A sum of squares for a Heisenberg magnet on a tree of eight sites

Site i has spin sᵢ and spin vector Sᵢ (ħ = 1). Enclose the lowest eigenvalue E₀ of
  (a) H = S₁·S₂ + S₂·S₃ + 2S₃·S₄ + S₄·S₅ + S₄·S₆ + 2S₆·S₇ + 2S₇·S₈, with all spins 1/2
  (b) H = 2S₁·S₂ + S₂·S₃ + S₃·S₄ + S₄·S₅ + S₄·S₆ + S₆·S₇ + 2S₇·S₈, with all spins 1/2
  (c) H = 2S₁·S₂ + S₂·S₃ + 3S₃·S₄ + S₄·S₅ + 3S₄·S₆ + 2S₆·S₇ + 3S₇·S₈, with all spins 1/2

Bounds are rounded outwards (lower ones down, upper ones up). Percentages come from the rounded numbers as printed.

(a) The aim is to write the energy as a constant plus squares A†A, whose means cannot be negative. Write [i j] for 4Sᵢ·Sⱼ. For spins ½, [i j]² = 3 − 2[i j] and [i j][j k] + [j k][i j] = 2[i k]. Let K = 4H = [1 2] + [2 3] + 2[3 4] + [4 5] + [4 6] + 2[6 7] + 2[7 8], and take
  A₁ = 4 + [6 7] + [7 8]
    A₁² = 22 + 6[6 7] + 6[7 8] + 2[6 8]
  A₂ = 4 + [1 2] + [2 3]
    A₂² = 22 + 6[1 2] + 6[2 3] + 2[1 3]
  A₃ = 7 + 2[3 4] + [4 5] + [4 6]
    A₃² = 67 + 20[3 4] + 12[4 5] + 12[4 6] + 4[3 5] + 4[3 6] + 2[5 6]
Let W = 4A₁² + 2A₂² + A₃², and compare it with the energy term by term:
operator | coefficient in W | in 12K
[1 2] | 2·6 = 12 | 12
[2 3] | 2·6 = 12 | 12
[3 4] | 20 | 24
[4 5] | 12 | 12
[4 6] | 12 | 12
[6 7] | 4·6 = 24 | 24
[7 8] | 4·6 = 24 | 24
[6 8] | 4·2 = 8 | 0
[1 3] | 2·2 = 4 | 0
[3 5] | 4 | 0
[3 6] | 4 | 0
[5 6] | 2 | 0
1 | 4·22 + 2·22 + 67 = 199 | 0
So 12K = W − 199 + 4[3 4] − 8[6 8] − 4[1 3] − 4[3 5] − 4[3 6] − 2[5 6]. As ⟨W⟩ ≥ 0 and each bracket is −3 or 1, 4E₀ ≥ (−199 − 12 − 8 − 4 − 4 − 4 − 2)/12 = −233/12 ≥ −19.4167.

For an upper bound, take the state with
  S₃ + S₅ (spin 1) and S₄ coupled to spin 1/2 up, with scalar product −1 and ⟨S₃ᶻ⟩ = ⟨S₅ᶻ⟩ = 1/3, ⟨S₄ᶻ⟩ = −1/6
  S₆ + S₈ (spin 1) and S₇ coupled to spin 1/2 up, with scalar product −1 and ⟨S₆ᶻ⟩ = ⟨S₈ᶻ⟩ = 1/3, ⟨S₇ᶻ⟩ = −1/6
  the singlet S₁·S₂ = −3/4
In a group of sites at its largest spin p, Sᵢ acts as sᵢ/p times the group's spin, and an inner bond gives sᵢsⱼ. The moments follow from a rule: if spins p and q are coupled to total spin S with Sᶻ = S, the first has the mean z component [S(S+1) + p(p+1) − q(q+1)]/(2S + 2). A bond between separate factors of the state gives ⟨Sᵢᶻ⟩⟨Sⱼᶻ⟩. This gives ⟨H⟩ = −3/4 + 2·(−1/2) − 1/2 + (−1/6)·(1/3) + 2·(−1/2) + 2·(−1/2) = −155/36 ≤ −4.3055.

Hence −4.8542 ≤ E₀ ≤ −4.3055, a gap of 13% of the trial energy's depth below the spectrum's mean (at 0). Numerically (uncertified) E₀ ≈ −4.5871, so the upper bound has 51% of the slack.

(b) H is unchanged by the site permutation (1 8)(2 7)(3 6). Average the ground state over the group that this generates, and write ≃ between operators that then have equal means. Let K = 4H ≃ 4[1 2] + 2[2 3] + 2[3 4] + [4 5], and take
  A₁ = 7 + [6 7] + 2[7 8]
    A₁² = 64 + 12[6 7] + 20[7 8] + 4[6 8] ≃ 64 + 12[2 3] + 20[1 2] + 4[1 3]
  A₂ = 5 + [3 4] + [4 5] + [4 6]
    A₂² = 34 + 8[3 4] + 8[4 5] + 8[4 6] + 2[3 5] + 2[3 6] + 2[5 6] ≃ 34 + 16[3 4] + 8[4 5] + 4[3 5] + 2[3 6]
Let W = 4A₁² + 3A₂²:
operator | in W | in 24K
[1 2] | 4·20 = 80 | 96
[2 3] | 4·12 = 48 | 48
[3 4] | 3·16 = 48 | 48
[4 5] | 3·8 = 24 | 24
[1 3] | 4·4 = 16 | 0
[3 5] | 3·4 = 12 | 0
[3 6] | 3·2 = 6 | 0
1 | 4·64 + 3·34 = 358 | 0
So 24K ≃ W − 358 + 16[1 2] − 16[1 3] − 12[3 5] − 6[3 6]. Thus 4E₀ ≥ (−358 − 48 − 16 − 12 − 6)/24 = −55/3 ≥ −18.3334.

For an upper bound, take the state with
  S₄ and S₃ + S₅ + S₆ (spin 3/2) coupled to spin 1 up, with scalar product −5/4 and ⟨S₃ᶻ⟩ = ⟨S₅ᶻ⟩ = ⟨S₆ᶻ⟩ = 5/12, ⟨S₄ᶻ⟩ = −1/4
  the singlets S₁·S₂ = S₇·S₈ = −3/4
This gives ⟨H⟩ = 2·(−3/4) − 5/12 − 5/12 − 5/12 + 2·(−3/4) = −17/4 = −4.25.

Hence −4.5834 ≤ E₀ ≤ −4.25, a gap of 7.8% of the trial energy's depth below the spectrum's mean (at 0). Numerically E₀ ≈ −4.4384, so the upper bound has 57% of the slack.

(c) Let K = 4H = 2[1 2] + [2 3] + 3[3 4] + [4 5] + 3[4 6] + 2[6 7] + 3[7 8], and take
  A₁ = 11 + 2[6 7] + 3[7 8]
    A₁² = 160 + 36[6 7] + 48[7 8] + 12[6 8]
  A₂ = 11 + 4[1 2] + 2[2 3]
    A₂² = 181 + 56[1 2] + 36[2 3] + 16[1 3]
  A₃ = 12 + 3[3 4] + [4 5] + 3[4 6]
    A₃² = 201 + 54[3 4] + 22[4 5] + 54[4 6] + 6[3 5] + 18[3 6] + 6[5 6]
Let W = 2A₁² + A₂² + 2A₃²:
operator | in W | in 36K
[1 2] | 56 | 72
[2 3] | 36 | 36
[3 4] | 2·54 = 108 | 108
[4 5] | 2·22 = 44 | 36
[4 6] | 2·54 = 108 | 108
[6 7] | 2·36 = 72 | 72
[7 8] | 2·48 = 96 | 108
[6 8] | 2·12 = 24 | 0
[1 3] | 16 | 0
[3 5] | 2·6 = 12 | 0
[3 6] | 2·18 = 36 | 0
[5 6] | 2·6 = 12 | 0
1 | 2·160 + 181 + 2·201 = 903 | 0
So 36K = W − 903 + 16[1 2] − 8[4 5] + 12[7 8] − 24[6 8] − 16[1 3] − 12[3 5] − 36[3 6] − 12[5 6]. Thus 4E₀ ≥ (−903 − 48 − 8 − 36 − 24 − 16 − 12 − 36 − 12)/36 = −365/12 ≥ −30.4167.

For an upper bound, take the state with
  S₃ + S₆ (spin 1) and S₄ coupled to spin 1/2 up, with scalar product −1 and ⟨S₃ᶻ⟩ = ⟨S₆ᶻ⟩ = 1/3, ⟨S₄ᶻ⟩ = −1/6
  the singlets S₁·S₂ = S₇·S₈ = −3/4
  S₅ᶻ = 1/2
This gives ⟨H⟩ = 2·(−3/4) + 3·(−1/2) + (−1/6)·(1/2) + 3·(−1/2) + 3·(−3/4) = −41/6 ≤ −6.8333.

Hence −7.6042 ≤ E₀ ≤ −6.8333, a gap of 11% of the trial energy's depth below the spectrum's mean (at 0). Numerically E₀ ≈ −7.1736, so the lower bound has 56% of the slack.